Weighted cluster bounds for the periodic Anderson model on the zigzag ladder at n = 2

Spin-½ electrons move on an infinite one-dimensional lattice. Each site i also has a second orbital, labelled i′. The bonds are of two types:
  α (first neighbours): j–(j+1), with t = 1
  β (second neighbours): j–(j+2), with t = −1
Each site has four bonds.

  H = −Σ_bonds t T_ij + Σ_sites [U₂ d_i′ + ε′ n_i′ − v T_ii′],

with T_ij = Σ_σ (c†_iσ c_jσ + h.c.), n_i = n_i↑ + n_i↓ and d_i = n_i↑ n_i↓. Here U₂ = 4, ε′ = −2 and v = 1. There are n = 2 electrons per site, and e is the ground-state energy per site. How well do clusters of 2 to 4 sites, and stars, bound e from below?

Bounds are rounded outwards (lower ones down, upper ones up), and levels are rounded down unless marked “about”. Unless stated otherwise, gaps and percentages come from the printed numbers.

Single bonds. Sharing each site's terms equally among its bonds writes H as a sum of two-site operators h.
  α, 1 per cell: h = −T_12 − 0.25(T_11′ + T_22′) + (d_1′ + d_2′) − 0.5(n_1′ + n_2′). With N = 0 to 8 electrons the lowest levels are 0, −0.75 − 0.25√2 ≥ −1.1036, −2.2014, −2.7120, −3.0945, −2.7120, −2.2014, −0.75 − 0.25√2 ≥ −1.1036 and 0.
  β, 1 per cell: h = T_12 − 0.25(T_11′ + T_22′) + (d_1′ + d_2′) − 0.5(n_1′ + n_2′). The levels are 0, −0.75 − 0.25√2 ≥ −1.1036, −2.2014, −2.7120, −3.0945, −2.7120, −2.2014, −0.75 − 0.25√2 ≥ −1.1036 and 0.
The minima add, so e ≥ −3.0945 − 3.0945 = −6.1890.

Stars. Give each site its own terms and half of each of its bonds. Its neighbours then enter through a single orbital 2, with hopping ½√(Σt²).
  Σt² = 4 × 1², so h = −T_12 − T_11′ + 4 d_1′ − 2 n_1′, with lowest levels 0, −2.4812, −3.9519, −4.3764, −3.9519, −2.4812 and 0 for N = 0 to 6.
So e ≥ −4.3764.

Upper bounds come from trial states. Uncorrelated sites, filled at random so as to minimize just the on-site terms, have energy about −3.2361. A Hartree–Fock state in a quadrupled cell (local spins up to 0.42 per orbital, hardly any net spin) gives e ≤ −3.9728. Matrix-product states of bond dimension 16, 40 and 100 give e ≤ −3.9645, −4.0422 and −4.0674. A gap is the distance from a lower bound to −4.0674, relative to the energy −3.2361 + 4.0674 = 0.8313 gained over the uncorrelated sites.

Anderson's clusters. Averaging a ground state over the lattice's symmetries keeps its energy and gives equivalent terms equal means. So if a cluster operator h has the same total coefficient, for each type of term, as one cell of H − μ Σ (n_i + n_i′), then e − 2μ = ⟨h⟩, which is at least the lowest level λ of h over all sectors of particle number and Sᶻ. Each bound has its own best μ, and a cluster's means refer to a mixture of the lowest states of h with the right density. The table gives the lower bound on e when each total is shared equally, and when the shares are optimized.
row | sites | shape | bonds | largest sector | equal weights | optimized | gap | seconds
(a) | 0 1 2 | triangle | 2α 1β | 400 | −4.9250 | −4.7772 | 85% | 0.5
(b) | 0 1 2 3 | two triangles | 3α 2β | 4900 | −4.5332 | −4.5069 | 53% | 8
No row reaches the star bound.

Number the sites as listed, from 1. Row (a) has bonds α 12 23, β 13. In its certificate, at μ = −0.66, h is the sum over rows of the coefficient times the average of the operators.
operators | equal share | mean at equal shares (uncertified) | optimized coefficient, rounded
T_ii′, total −1:
  T_11′, T_33′ | 2/3 | 0.59 | −1
  T_22′ | 1/3 | 1.56 | 0
d_i′, total 4:
  d_1′, d_3′ | 2/3 | 0.03 | 4
  d_2′ | 1/3 | 0.07 | 0
n_i′, total −1.34:
  n_1′, n_3′ | 2/3 | 0.98 | −1.34
  n_2′ | 1/3 | 0.84 | 0
n_i, total 0.66:
  n_1, n_3 | 2/3 | 1.09 | 0.42
  n_2 | 1/3 | 1.01 | 0.24
The terms that leave no choice add −(T_12 + T_23)/2 + T_13.
With 0, 1, 2, … electrons the lowest levels are about 0.00, −1.23, −2.40, −3.08, −3.457, −3.457, −3.457, −3.457, −3.457, −2.48, −1.16, 0.71, 2.64. The proved minimum gives e ≥ −3.4574 − 0.66 × 2 = −4.7774. A separate certificate, not shown, has less rounded coefficients, and its own minimum over all particle numbers gives −4.7772. Equal weights let ⟨T_22′⟩ exceed ⟨T_11′⟩ by 0.97, and the optimum brings both to about 0.92.

Reweighting (a) gains 0.1478, or 17% of its gap at equal weights. By the unrounded bounds of separate runs, reweighting only T_ii′ gives 69% of that gain, only n_i′ with n_i gives 15% and only d_i′ gives 4%. Reweighting all but T_ii′ gives 29%, all but n_i′ with n_i gives 72% and all but d_i′ gives 71%.

The gap 0.7098 of (a) splits among the terms of H by the difference of their uncertified means:
term | coefficient per site | mean in the bound | in the best trial state | part of the gap
T_ii′ | −1 | 0.9209 | 1.1887 | −0.268
T_ij on α bonds | −1 | 0.8636 | 0.6294 | 0.234
T_ij on β bonds | 1 | −1.3492 | −0.6451 | 0.704
d_i′ | 4 | 0.0439 | 0.0787 | 0.139
n_i′ | −2 | 0.9097 | 0.9594 | −0.099

Result: −4.3764 ≤ e ≤ −4.0674, a gap of 37%. The lower bound comes from the stars, as worked above. The best mean-field energy found, −3.9728, is too high by 0.0946 to 0.4036.